Proving Temple's hypothesis for ¹Σ⁺, ³Σ⁺ and ³Π in BeLiH⁶⁺ (line with spacings R and 2R, R = 1 bohr)

Two electrons move in the continuum around fixed nuclei: H, Li and Be lie on a line in that order, with spacings R and 2R, where R = 1. In atomic units Ĥ = h₁ + h₂ + 1/r₁₂, with h = −∇²/2 − 1/r_H − 3/r_Li − 4/r_Be. Energies omit the nuclear repulsion, 3/1 + 12/2 + 4/3 ≈ 10.333. The point group is C∞v, of whose rotations about the z axis only multiples of 45° are used to sort the states. In each of the sectors ¹Σ⁺ (totally symmetric), ³Σ⁺ and ³Π (transforming like x), the levels are E₀ ≤ E₁ ≤ …, with each multiplet counted once. How much repulsion must a bound on E₁ keep for Temple's inequality to bound E₀?

Bounds are rounded outwards (lower ones and ρ down, upper ones up). Gaps and widths come from the printed numbers, and the gaps are rounded up.

For a normalized ψ of K symmetrized correlated Gaussians, λ = ⟨Ĥ⟩ is an upper bound and r = (Ĥ − λ)ψ is the residual. If λ < ρ ≤ E₁, then (Ĥ − E₀)(Ĥ − ρ) ≥ 0, which gives Temple's E₀ ≥ λ − ‖r‖²/(ρ − λ). Even with half its kinetic energy, h is certified to stay above −21. So with T the electrons' kinetic energy and any s > 0, Ĥ + c ≥ (T + s)/2 for c = 42 + s/2. Dividing the product by Ĥ + c discounts the residual's short wavelengths, and gives the weighted bound E₀ ≥ λ − μ(ρ + c)/(ρ − λ) for a certified μ ≥ 2⟨r|(T + s)⁻¹|r⟩. Both norms are rounded up far enough to cover the rounding of λ.

The states of h below −2.07 are counted by the eigenvalues above 1 of its Birman–Schwinger kernel. Expanding that in 1518 Sturmians, with a bound on the rest, shows that eigenvalue number 18 is at most 0.965, so there are only 17: 7×σ + 4×π + δ. Gaussian orbitals |i⟩ approximate those, and 4×σ + 2×π more, marked °, allow for correlation. Bounds on their residuals prove h ≥ Σ eᵢ|i⟩⟨i| − 2.07(1 − P), where P projects on all 25. These are the main ones used below, with their radius about the centre of charge, their mean inverse distance from each kind of centre (which shows where they sit) and their e:

orbital | √⟨r²⟩ | ⟨1/r_H⟩ | ⟨1/r_Li⟩ | ⟨1/r_Be⟩ | e
1σ | 1.19 | 0.34 | 0.50 | 3.99 | −9.843
2σ | 1.04 | 1.00 | 3.00 | 0.51 | −7.508
3σ | 1.19 | 0.70 | 0.93 | 0.96 | −4.392
1π | 1.46 | 0.44 | 0.67 | 0.86 | −3.903
4σ | 2.0 | 1.22 | 1.06 | 0.48 | −3.578
5σ | 2.1 | 0.35 | 0.42 | 1.04 | −3.367
2π | 1.7 | 0.60 | 0.80 | 0.69 | −3.286
6σ | 2.0 | 0.68 | 0.67 | 0.63 | −2.616
3π | 2.4 | 0.53 | 0.54 | 0.50 | −2.214
4π | 2.6 | 0.37 | 0.46 | 0.49 | −2.146
5π° | 1.7 | 0.59 | 1.14 | 0.92 | −1.569
9σ° | 1.9 | 0.41 | 0.68 | 1.91 | −1.451
10σ° | 1.6 | 0.65 | 1.77 | 1.60 | −0.983
6π° | 1.9 | 0.47 | 0.85 | 1.32 | −0.536
11σ° | 1.7 | 0.51 | 1.26 | 2.31 | −0.340

Without repulsion a configuration has its bare energy, the sum of its e. A state with an electron outside P is only known to lie above −9.843 − 2.07 = −11.913, a ceiling on every bound from these orbitals. Bazley's projection restores part of the repulsion: by Cauchy–Schwarz, 1/r₁₂ is at least the operator that is (Q r₁₂ Q)⁻¹ on a set Q of configurations and 0 elsewhere, so that replacement lowers every level. A bound is set either by an eigenvalue of the matrix inside Q or by something left outside. Q starts from the lowest two configurations. Each later step adds the lowest one outside if that holds the bound down, and otherwise the one that gains most at that step. The first few give a certificate: with their bare energies D on a diagonal and a rounded matrix M ≥ Q r₁₂ Q, completing squares in D + M⁻¹ − x leaves as many negative ones as there are eigenvalues below x. That is done with the exact M⁻¹ and shown rounded, without terms under 0.0005, and rounding M and x can leave it a little below the table's row for the same configurations. The conclusions use each table's last row, and not these short certificates. Each table also shows how far below λ the two bounds on E₀ fall with that ρ, rounded up.

¹Σ⁺ has 11·12/2 (σ⊗σ) + 6·7/2 (π⊗π) + 1·2/2 (δ⊗δ) = 88 configurations. With K = 256 (50 s), λ = −17.3545153, ‖r‖² = 1.02, s = 10, c = 47 and μ = 1.71×10⁻⁶.

added to Q | its bare energy | ρ set by | ρ | ρ − λ | Temple gap | weighted gap
nothing |  | 1σ 2σ | −17.351 | 0.0035153 | 291 | 0.0144227
(1σ)² | −9.843 − 9.843 = −19.686 | 1σ 2σ | −17.351 | 0.0035153 | 291 | 0.0144227
1σ 2σ | −9.843 − 7.508 = −17.351 | Q's matrix | −16.863 | 0.4915153 | 2.08 | 0.0001049
1σ 3σ | −9.843 − 4.392 = −14.235 | Q's matrix | −16.853 | 0.5015153 | 2.04 | 0.0001028
2σ 3σ | −7.508 − 4.392 = −11.900 | Q's matrix | −16.851 | 0.5035153 | 2.03 | 0.0001024
2σ 5σ | −7.508 − 3.367 = −10.875 | Q's matrix | −16.850 | 0.5045153 | 2.03 | 0.0001022
2σ 9σ° | −7.508 − 1.451 = −8.959 | Q's matrix | −16.848 | 0.5065153 | 2.02 | 0.0001018
all 88 |  | Q's matrix | −16.839 | 0.5155153 | 1.98 | 0.0001001

Dropping the repulsion already gives ρ > λ. For the first three, with x = −16.854:

rows of M | rows of M⁻¹, to four decimals | diagonal of D + M⁻¹ − x
0.550  −0.045  −0.102 | 1.8477  0.0568  0.1340 | −0.9843
−0.045  2.060  −0.252 | 0.0568  0.4973  0.0867 | 0.0003
−0.102  −0.252  1.513 | 0.1340  0.0867  0.6844 | 3.3034

The quadratic form is about 3.303(v₃ + 0.041v₁ + 0.026v₂)² − 0.990(v₁ − 0.054v₂)² + 0.0009v₂². Outside Q nothing is below (2σ)² at −15.016, so E₁ ≥ −16.854, against the table's −16.853.

³Σ⁺ has 11·10/2 (σ⊗σ) + 6·5/2 (π⊗π) = 70 configurations. With K = 256 (51 s), λ = −16.8374364, ‖r‖² = 0.890, s = 10, c = 47 and μ = 2.11×10⁻⁶.

added to Q | its bare energy | ρ set by | ρ | ρ − λ | Temple gap | weighted gap
nothing |  | 1σ 3σ | −14.235 | 2.6024364 | 0.342 | 0.0000266
1σ 2σ | −9.843 − 7.508 = −17.351 | 1σ 3σ | −14.235 | 2.6024364 | 0.342 | 0.0000266
1σ 3σ | −9.843 − 4.392 = −14.235 | Q's matrix | −13.582 | 3.2554364 | 0.274 | 0.0000217
1σ 6σ | −9.843 − 2.616 = −12.459 | Q's matrix | −13.563 | 3.2744364 | 0.272 | 0.0000216
1σ 4σ | −9.843 − 3.578 = −13.421 | Q's matrix | −13.554 | 3.2834364 | 0.272 | 0.0000215
1σ 10σ° | −9.843 − 0.983 = −10.826 | Q's matrix | −13.549 | 3.2884364 | 0.271 | 0.0000215
1σ 11σ° | −9.843 − 0.340 = −10.183 | Q's matrix | −13.541 | 3.2964364 | 0.270 | 0.0000215
all 70 |  | Q's matrix | −13.520 | 3.3174364 | 0.269 | 0.0000213

Dropping the repulsion already gives ρ > λ. For the first three, with x = −13.564:

rows of M | rows of M⁻¹, to four decimals | diagonal of D + M⁻¹ − x
2.063  −0.240  0.004 | 0.4939  0.0787  0.0116 | −3.2931
−0.240  1.563  −0.379 | 0.0787  0.6779  0.1072 | 0.0069
0.004  −0.379  2.393 | 0.0116  0.1072  0.4348 | 1.5398

The quadratic form is about −3.293(v₁ − 0.024v₂ − 0.004v₃)² + 1.540(v₃ + 0.070v₂)² + 0.0012v₂². Outside Q nothing is below 1σ 4σ at −13.421, so E₁ ≥ −13.564, against the table's −13.563.

³Π has 11·6 (σ⊗π) + 6·1 (π⊗δ) = 72 configurations. With K = 256 (78 s), λ = −13.05607, ‖r‖² = 1.52, s = 10, c = 47 and μ = 2.59×10⁻⁵. This ψ also reaches ³Φ, which Bazley's bound puts above −11.913.

added to Q | its bare energy | ρ set by | ρ | ρ − λ | Temple gap | weighted gap
nothing |  | 1σ 2π | −13.129 | −0.07293 | no bound | no bound
1σ 1π | −9.843 − 3.903 = −13.746 | Q's matrix | −13.097 | −0.04093 | no bound | no bound
1σ 2π | −9.843 − 3.286 = −13.129 | Q's matrix | −12.539 | 0.51707 | 2.94 | 0.00173
1σ 5π° | −9.843 − 1.569 = −11.412 | Q's matrix | −12.524 | 0.53207 | 2.86 | 0.00168
1σ 3π | −9.843 − 2.214 = −12.057 | Q's matrix | −12.516 | 0.54007 | 2.82 | 0.00166
1σ 6π° | −9.843 − 0.536 = −10.379 | Q's matrix | −12.507 | 0.54907 | 2.77 | 0.00163
1σ 4π | −9.843 − 2.146 = −11.989 | Q's matrix | −12.494 | 0.56207 | 2.71 | 0.00160
all 72 |  | Q's matrix | −12.476 | 0.58007 | 2.63 | 0.00155

In this order it takes two configurations to lift ρ above λ. For the first three, with x = −12.525:

rows of M | rows of M⁻¹, to four decimals | diagonal of D + M⁻¹ − x
1.542  −0.476  −0.063 | 0.7047  0.1749  0.0526 | −0.5163
−0.476  2.014  −0.321 | 0.1749  0.5536  0.0987 | −0.0504
−0.063  −0.321  1.912 | 0.0526  0.0987  0.5413 | 1.6543

The quadratic form is about 1.654(v₃ + 0.032v₁ + 0.060v₂)² − 0.518(v₁ − 0.332v₂)² + 0.0007v₂². Outside Q nothing is below 1σ 3π at −12.057, so E₁ ≥ −12.525, against the table's −12.524.

Below, E₀ is enclosed by λ and the smallest gap. Separate Ritz calculations bound E₁ from above. The width of E₀'s enclosure is given relative to the ionization energy (the ion's ground energy, from a separate trial function, less this level's upper bound: −9.841 + 17.354 = 7.513 for ¹Σ⁺, −9.841 + 16.837 = 6.996 for ³Σ⁺, −9.841 + 13.056 = 3.215 for ³Π).

sector | leading configurations of E₀ → E₁ (uncertified) | E₀ | width | E₁ | E₁ − E₀
¹Σ⁺ | (1σ)² (96%) → 1σ 2σ (97%) | [−17.3546154, −17.3545153] | 0.0013% | [−16.839, −16.822] | [0.515, 0.533]
³Σ⁺ | 1σ 2σ (over 99%) → 1σ 3σ (91%) | [−16.8374577, −16.8374364] | 0.00030% | [−13.52, −13.501] | [3.317, 3.337]
³Π | 1σ 1π (85%) → 1σ 2π (83%) | [−13.05762, −13.05607] | 0.048% | [−12.476, −12.438] | [0.580, 0.620]

The second Ritz value of ψ's Gaussians, −13.487 in ³Σ⁺, is above E₁ and would be a false ρ. The lowest triplet is ³Σ⁺, as the same methods give ³Π ≥ −13.05762 and at least −11.913 in every other sector.